Closed-walk bounds for the Γ-matrix Kitaev model on a modulated diamond lattice, K = (3, 2, 1, 3)

Spins 3/2, each with five anticommuting Hermitian matrices Γ that square to 1, sit on an infinite diamond lattice with a periodic pattern of couplings. Its 3D cell has eight sites (A1 to A4, B1, B2, C1, C2), and B2(0,0,1) is B2 shifted by (0,0,1) cells. Each cell's 16 bonds form four symmetry classes:
class 1, K₁ = 3: A1–B2, A2–B1, A3–B1, A4–B2(0,0,1) (making three-site paths)
class 2, K₂ = 2: B1–C2(0,−1,0), B1–C2(1,−1,0), B2–C1(0,1,0), B2–C1(−1,1,0) (making chains)
class 3, K₃ = 1: A1–C2, A2–C1, A3–C1(0,0,1), A4–C2 (making three-site paths)
class 4, K₄ = 3: A1–A2, A1–A2(−1,0,0), A3–A4, A3–A4(1,0,0) (making chains)
A site uses a different Γ for each of its bonds in H = Σ K ΓᵢΓⱼ. Bound the ground-state energy per site, e, without assuming a flux sector.

Bounds are rounded outwards (lower ones down, upper ones up). Gaps come from the printed bounds.

Kitaev's mapping turns H into free Majorana fermions with conserved bond signs uᵢⱼ = −uⱼᵢ = ±1. For the best signs, e = −⟨|ε|⟩/2, averaged over the eigenvalues ε of Mᵢⱼ = iKuᵢⱼ. Row sums show |ε| ≤ 10. The moments μₙ = ⟨εⁿ⟩ count closed walks, and odd loops cancel against their reverses. Let w₁, w₂, w₃, w₄ be the mean product of iu around these loops, from −1 (π flux) to 1:
w₁: A1–A2–A1(1,0,0)–B2(1,0,0)–C1(0,1,0)–B2, four hexagons a cell
w₂: A1–A2–B1–A3–A4–C2, four hexagons a cell
w₃: A1–A2–A1(1,0,0)–C2(1,0,0)–B1(0,1,0)–C2, four hexagons a cell
w₄: A1–B2–C1(0,1,0)–A2(0,1,0)–B1(0,1,0)–C2, four hexagons a cell
With ΣK² = 28 at A1, 26 at B1 and 10 at C1,
  μ₂ = 23
  μ₄ = 993
  μ₆ = 50498 + 1944w₁ + 486w₂ + 216w₃ + 216w₄
  μ₈ = 2775929 + 264384w₁ + 71280w₂ + 29376w₃ + 28800w₄ + 38088v
where −1 ≤ v ≤ 1 averages the 24 further loops a cell that 8 steps can trace.

Cauchy–Schwarz gives e ≥ −√μ₂/2 ≥ −2.3980. An even polynomial that touches t = |ε| from above at 3 and 8 uses more:
  83520 + 13465t² − 170t⁴ + t⁶ − 63888t = (t − 3)²(t − 8)²(145 + 22t + t²) ≥ 0.
Averaging gives 63888⟨|ε|⟩ ≤ 274903 + 1944w₁ + 486w₂ + 216w₃ + 216w₄, which is at most 277765, at w₁ = 1, w₂ = 1, w₃ = 1 and w₄ = 1. So e ≥ −277765/127776 > −2.1739.

For a trial sector, take u = 1 along each bond as listed, but −1 on A2–B1 and A4–B2(0,0,1), repeated in every cell. Then w₁ = 1, w₂ = 1, w₃ = 1 and w₄ = 1, and this sector has μ₄ = 993 and μ₆ = 53360. Hölder's inequality gives e ≤ −√(μ₂³/μ₄)/2 ≤ −1.7501, and polynomials under |ε| of degree 8, 12 and 32 give −1.9474, −2.0068 and −2.0724. An uncertified band sum is −2.0841.

Any even polynomial above |ε| on [0, 10] bounds e from below once every loop is given its worst flux. A linear program picks one of each degree, and Sturm's theorem checks it. The last two columns describe the uncertified optimum, and like the gap they use the loop relations.
degree | loop types | e ≥ | with loop relations | relative gap to −2.0724 | touches at t | w₁, w₂, w₃, w₄
2 | 0 | −2.3980 | −2.3980 | 16% | 4.8 | –
4 | 0 | −2.2734 | −2.2734 | 9.7% | 4.1, 10.0 | –
6 | 4 | −2.1700 | −2.1700 | 4.7% | 3.0, 7.5 | 1, 1, 1, 1
8 | 10 | −2.1574 | −2.1488 | 3.7% | 2.7, 7.0, 10.0 | 1, 1, 1, 1
10 | 40 | −2.1398 | −2.1218 | 2.4% | 2.2, 5.8, 8.3 | 1, 1, 1, 1
12 | 160 | −2.1390 | −2.1141 | 2.0% | 2.0, 5.4, 8.1, 10.0 | 1, 1, 1, 1
The 3726 loop relations at degree 12 are among the linear inequalities that follow when two loops' signs fix that of a third.

The best lower bound is the table's entry for degree 12 with loop relations, from a separate polynomial that isn't printed. So −2.1141 ≤ e ≤ −2.0724. At degree 12 with the loop relations, w₁ ≤ −0.62 would force e ≥ −2.0720, so over 19% of those hexagons have zero flux. The 0.0417 between the bounds is too wide for this energy argument to fix the sign of w₁, w₂ or w₃. Only w₁, w₂ and w₃ were tested in this way.